A metal ion with 7 nuclei, in a field

An electron spin 1/2 has H = 600 Sᶻ + Σ A S·I (model values, MHz) with 1 × ⁵¹V (I = 7/2, A = 30), 4 × ¹H (I = 1/2, A = 15) and 2 × ³¹P (I = 1/2, A = 6). Bound the lowest energy E at M = Sᶻ + Σ Iᶻ = −3, 0 and 2.

Bounds are rounded outwards (lower ones down, upper ones up), and the pieces' minima and the coefficients in Hψ/ψ are rounded down. Gains and percentages come from the printed bounds.

A star of bonds has no sign problem, so by Perron–Frobenius each group's total spin K is maximal in the lowest state, K = (7/2, 2, 1). Give each a piece A S·K + βSᶻ − μm, with m = Sᶻ + Kᶻ. These sum to H − μM if Σβ = 600 + 2μ, and then E ≥ μM + the sum of their minima. Their lower Breit–Rabi levels are −A/4 − μm − ½√(A²(K+½)² + 2Aβm + β²), or AK/2 ± β/2 − μm in the stretched states m = ±(K+½). With μ = 0, β = (392, 159, 49) gives E ≥ −251.746 − 95.732 − 27.844 = −375.322 at every M.

Barta's bound is E ≥ min Hψ/ψ for any ψ > 0, with the off-diagonal elements made negative. View a group as 2K qubits with n up, and take ψ = Π zⁿ. To the diagonal energy, flip-flops add −Σ|A|z(2K − n)/2 with the electron up, and −Σ|A|n/(2z) with it down.

M = −3. The basis state Sᶻ = −1/2, Kᶻ = (1/2, −2, −1) gives E ≤ −(600 + 30×1/2 − 15×2 − 6×1)/2 = −289.5. With μ = −15 the minima are:
  A = 30, β = 532.5, at m = 0: −7.5 − ½√(120² + 532.5²) ≥ −280.427
  A = 15, β = 45, at m = −5/2 (stretched): 15 − 22.5 − 37.5 ≥ −45.000
  A = 6, β = −7.5, at m = −3/2 (stretched): 3 + 3.75 − 22.5 ≥ −15.750
So E ≥ −280.427 − 45.000 − 15.750 + 45 = −296.177. With z = (5, 0.72, 1), Hψ/ψ is at least:
  electron up, Σn = 3: −323.1 + 90n₁ + 12.9n₂ + 6n₃, least at (0, 1, 2): −298.2
  electron down, Σn = 4: −229.5 − 18n₁ − 17.917n₂ − 6n₃, least at (4, 0, 0): −301.5
So E ≥ −301.5 by Barta. Diagonalizing 21 states certifies [−296.1569, −296.1568], with ⟨Kᶻ⟩ ≈ (0.44, −1.96, −1.00).

M = 0. The basis state Sᶻ = −1/2, Kᶻ = (7/2, −2, −1) gives E ≤ −(600 + 30×7/2 − 15×2 − 6×1)/2 = −334.5. With μ = −13 the minima are:
  A = 30, β = 521, at m = 2: −7.5 + 26 − ½√(120² + 62520 + 521²) ≥ −276.611
  A = 15, β = 58, at m = −5/2 (stretched): 15 − 29 − 32.5 ≥ −46.500
  A = 6, β = −5, at m = −3/2 (stretched): 3 + 2.5 − 19.5 ≥ −14.000
So E ≥ −276.611 − 46.500 − 14.000 = −337.111. With z = (5.88, 1, 1), Hψ/ψ is at least:
  electron up, Σn = 6: −423.9 + 103.2n₁ + 15n₂ + 6n₃, least at (0, 4, 2): −351.9
  electron down, Σn = 7: −229.5 − 17.552n₁ − 15n₂ − 6n₃, least at (7, 0, 0): −352.364
So E ≥ −352.364 by Barta. Diagonalizing 30 states certifies [−337.0597, −337.0596], with ⟨Kᶻ⟩ ≈ (3.47, −1.97, −1.00).

M = 2. The basis state Sᶻ = −1/2, Kᶻ = (7/2, 0, −1) gives E ≤ −(600 + 30×7/2 − 6×1)/2 = −349.5. With μ = −7.4 the minima are:
  A = 30, β = 365.2, at m = 3: −7.5 + 22.2 − ½√(120² + 65736 + 365.2²) ≥ −216.335
  A = 15, β = 217, at m = −1/2: −3.75 − 3.7 − ½√(37.5² − 3255 + 217²) ≥ −113.799
  A = 6, β = 3, at m = −3/2 (stretched): 3 − 1.5 − 11.1 ≥ −9.600
So E ≥ −216.335 − 113.799 − 9.600 − 14.8 = −354.534. With z = (8.77, 18.5, 1), Hψ/ψ is at least:
  electron up, Σn = 8: −1252.35 + 146.55n₁ + 146.25n₂ + 6n₃, least at (2, 4, 2): −362.25
  electron down, Σn = 9: −229.5 − 16.711n₁ − 7.906n₂ − 6n₃, least at (7, 2, 0): −362.289
So E ≥ −362.289 by Barta. Diagonalizing 26 states certifies [−352.4807, −352.4806], with ⟨Kᶻ⟩ ≈ (3.46, 0.03, −1.00).

Each bound's distance from the upper end of E's enclosure, relative to that end's gain below the basis state. The last two bounds optimize a log ψ that is quadratic in the n's:
M | gain | pieces | Barta | quadratic, lower | quadratic, upper
−3 | 6.6568 | 0.30% | 80% | −296.1570 (<0.01%) | −296.1568 (<0.01%)
0 | 2.5596 | 2.0% | 598% | −337.0611 (0.059%) | −337.0594 (<0.01%)
2 | 2.9806 | 69% | 329% | −353.17 (23%) | −352.4779 (0.091%)